Ground state of 12 particles with the Riesz repulsion 1/r² in a 2D Mexican-hat trap

12 identical classical particles move in 2 dimensions, each with the energy U = ρ⁴/4 − ρ²/2 at distance ρ from the centre. Each of the 66 pairs adds v = 1/r², with r the straight-line distance. Enclose the lowest energy E₀ over all configurations.

Bounds, including the cost of any other n, are rounded outwards (lower ones down, upper ones up). Gaps come from the printed bounds.

The tangent in r² at r = 2.15 gives v ≥ 0.43266 − 0.046801r² (rounded outwards). As Σ_pairs r² ≤ 12 Σρ², each particle is left with U − 0.561612ρ² ≥ −1.1271, and E₀ ≥ 15.0. A regular 12-gon at ρ = 1.63 has the distances 0.844, 1.63, 2.305, 2.823, 3.149, 3.26. Unrounded, they give v = 1.4047, 0.37638, 0.18819, 0.12546, 0.10085, 0.094095, with U = 0.436329, so E₀ ≤ 32.15.

The best of 600 numerical descents (3 mirror lines), with its particles grouped by ρ, and with distances and energies from the unrounded positions:
particles | ρ | azimuths φ (°) | nearest r | ΣU | Σv within
3 | 0.734 | 60 180 300 | 1.074 | −0.5904 | 1.8565
9 | 1.62 to 1.73 | 0 39 81 120 159 201 240 279 321 | 1.07 to 1.12 | 5.6209 | 10.4975
Pairs between rows add 11.3999. The total, verified and rounded up, gives E₀ ≤ 28.785.

Let K(x, x′) = Σ_m K_m(ρ, ρ′) cos m(φ − φ′). If each K_m is a positive semidefinite form in a few functions of ρ, then Σ_ij K, with i = j included, is a sum of squares. Subtracting it and sharing the one-body terms among the pairs gives E₀ ≥ 66 min [v − 2K(x, x′) + W(x) + W(x′)] with W = [U − K(x, x)]/11. With functions adapted to the trial configuration above, a semidefinite program picks K at sampled positions, and the minimum is then bounded rigorously on small cells, and far out by the growth of U. Its dual, the relaxed optimum, is a pair distribution that no configuration need have. The table gives its (uncertified) particle count and mean ρ in zones cut midway between the rows above. Gaps are relative to 12a|v′(a)| = 21.0, with a = 1.07 the median nearest distance.
functions for m = 0, 1, … | relaxed optimum | lower bound | gap | seconds
3 1 1 1 | 0.36 at 0.66, 11.64 at 1.5 | 23.01 | 28% | 4.1
4 2 2 1 1 | 1.26 at 0.6, 10.74 at 1.61 | 25.82 | 14% | 4.6
5 3 3 2 2 1 1 1 | 2.28 at 0.69, 9.72 at 1.65 | 28.347 | 2.1% | 4.7
6 5 4 4 3 3 2 2 2 1 1 1 | 2.57 at 0.68, 9.43 at 1.68 | 28.708 | 0.37% | 8.6
8 7 6 6 5 5 4 4 3 3 3 2 2 2 1 1 | 2.55 at 0.68, 9.45 at 1.68 | 28.742 | 0.20% | 15

A harmonic costs nothing on a thin ring where its own sum vanishes. On the trial's largest row, the unrounded angles give Σ_ij cos m(φ − φ′) = 0, 0, 0.09, 0, 0, 0.32, 0, 0, 79.47, 0, 0, 1.53, 0, 0 for m = 1 to 14. Of the best kernel's gap of 0.043 (with shares from unrounded values), 36% is the trial's Σ_ij K, led by m = 0 (28%). Passing from sampled positions to whole cells loses 19%, and the rest is pairs above the minimum.

The number n of particles with ρ < 1.1875 is 3 in the trial and 2.55 in the best kernel's relaxed optimum. Once n is fixed, pairs with two, one or no particles there can have separate minima. For n = 3 a new kernel gives 3 × 0.4774337 + 27 × 0.4420667 + 36 × 0.4278586 ≥ 28.771. One more kernel is made for n = 0 to 2 together and one for n = 4 to 12 together (39 s in all), and each n takes the best bound from any kernel, the earlier ones included:
n | E, at least
0 | 29.363
1 | 29.128
2 | 28.816
3 | 28.771
4 | 29.091
5 | 29.446
6 to 12 | 29.792
Every ground state thus has n = 3, and any other n costs at least 0.031 more. In all, 28.771 ≤ E₀ ≤ 28.785, a gap of 0.067% against the tangent's 66%.